Effective mass along ∇y from the ground state's density, in an orthorhombic lattice with space group Pccm

In the infinite continuum, H = −∇² + (∇²√ρ)/√ρ has ground state √ρ, where

ρ = 1 − 0.35 C₁ + 0.35 C₂ + 0.7 C₃
C₁ = cos x
C₂ = cos y
C₃ = sin x sin y cos z

The coordinates are the phases of the reciprocal basis vectors, in which ∇² = ∂x² + 1.5∂y² + 2∂z². For small k along ∇y the lowest band is φ|k|². Bound φ = m/m*, which is also a mean-field condensate's superfluid fraction at this density.

Bounds are rounded outwards (lower ones down, upper ones up). Percentages come from the printed numbers.

For periodic u, the state √ρ exp(iκ(y + u)) has energy κ²J, where J = ⟨ρ|∇(y + u)|²⟩ is a mean over the cell. The best u is exact to order κ², so φ = min J/1.5. Subdividing the cell proves 0.12 ≤ ρ ≤ 1.88, so φ ≥ 0.12. By Cauchy–Schwarz, any conserved current also gives a lower bound. A uniform one gives φ ≥ 1/⟨1/ρ⟩ ≥ 0.75, and straight streamlines (Leggett) the mean of each line's harmonic mean, φ ≥ 0.85. At fixed y, ρ averages to 1 + 0.35 cos y, so the best u(y) gives the harmonic mean of that, φ ≤ 0.937.

Any u has a residual r = ∇·ρ∇(y + u), and correcting it would lower J by exactly ⟨r (−∇·ρ∇)⁻¹ r⟩. Replacing ρ there by its extremes puts the minimum between J − R/0.12 and J − R/1.88, where R = ⟨r (−∇²)⁻¹ r⟩. These ten waves are needed, with −∇²f = tf:

wave | t | mean square
f₁ = sin y | 1.5 | 1/2
f₂ = sin x cos y cos z | 4.5 | 1/8
f₃ = cos x sin y | 2.5 | 1/4
f₄ = sin x cos z | 3 | 1/4
f₅ = sin 2y | 6 | 1/2
f₆ = sin 2x cos y cos z | 7.5 | 1/8
f₇ = sin x cos 2y cos z | 9 | 1/8
f₈ = cos 2x sin 2y | 10 | 1/4
f₉ = sin 2y cos 2z | 14 | 1/4
f₁₀ = cos 2x sin 2y cos 2z | 18 | 1/8

∇y·∇C₁ = 0, ∇y·∇C₂ = −1.5 f₁ and ∇y·∇C₃ = 1.5 f₂. So u = 0 has r = −0.525 f₁ + 1.05 f₂ and R = 0.525²×(1/2)/1.5 + 1.05²×(1/8)/4.5 ≈ 0.1225, giving 0.319 ≤ φ ≤ 0.957, which gains nothing from below. Next vary u in f₁ and f₂.

−∇·(C₁∇f₁) = (3/2) f₃
−∇·(C₂∇f₁) = (3/2) f₅
−∇·(C₃∇f₁) = −(3/2) f₇
−∇·(C₁∇f₂) = (11/4) f₆
−∇·(C₂∇f₂) = (3/2) f₄ + 3 f₇
−∇·(C₃∇f₂) = (3/8) f₅ − (5/8) f₈ + (7/8) f₉ − (9/8) f₁₀

With coefficients c₁ and c₂, J = 1.5 + 0.525 c₁ − 0.2625 c₂ + 0.75 c₁² + 0.5625 c₂². Near its minimum, u = −0.35 f₁ + 0.23 f₂ has J ≈ 1.3775 and
r = 0.015 f₂ − 0.18375 f₃ − 0.12075 f₄ + 0.123375 f₅ + 0.221375 f₆ − 0.609 f₇ + 0.100625 f₈ − 0.140875 f₉ + 0.181125 f₁₀.
Then R ≈ 0.0127 (its largest parts being 41% from f₇, 27% from f₃ and 10% from f₅), so 0.847 ≤ φ ≤ 0.914. The best u has the symmetry of ∇y·∇ρ, and all such waves up to a cutoff give:

symmetrized waves in u | J/1.5 ≤ | φ ≥ | φ ≤ | width/(1 − φ) | time
4 with t ≤ 4.5 | 0.916 | 0.864 | 0.912 | 51% | 1 ms
9 with t ≤ 7.5 | 0.914 | 0.873 | 0.911 | 41% | 0.9 ms
20 with t ≤ 14 | 0.9080 | 0.9006 | 0.9076 | 7.5% | 1 ms
44 with t ≤ 24.5 | 0.9070 | 0.9056 | 0.9069 | 1.4% | 1 ms
97 with t ≤ 42 | 0.90676 | 0.90651 | 0.90674 | 0.25% | 2 ms
215 with t ≤ 73.5 | 0.906707 | 0.906686 | 0.906706 | 0.021% | 5 ms
477 with t ≤ 127.5 | 0.90670239 | 0.90670136 | 0.90670232 | 0.0010% | 15 ms

So 1.1028978 ≤ m*/m ≤ 1.1028990. Second order in ρ − 1 gives 1 − 0.1225/1.5, which is provably too high, by about 12% of 1 − φ. Along ∇x, φ lies in [0.9163, 0.9164], so that direction is lighter. Along ∇z, φ lies in [0.9691, 0.9692], so that direction is lighter.

Changing the modulation gives:

ρ | second order | certified φ
1 − 0.175 C₁ + 0.175 C₂ + 0.35 C₃ | 0.9796 | [0.9790, 0.9791]
1 + 0.35 C₂ + 0.7 C₃ | 0.9183 | [0.9115, 0.9116]
1 − 0.35 C₁ + 0.7 C₃ | 0.9796 | [0.9779, 0.9780]
1 − 0.35 C₁ + 0.35 C₂ | 0.9388 | [0.9336, 0.9337]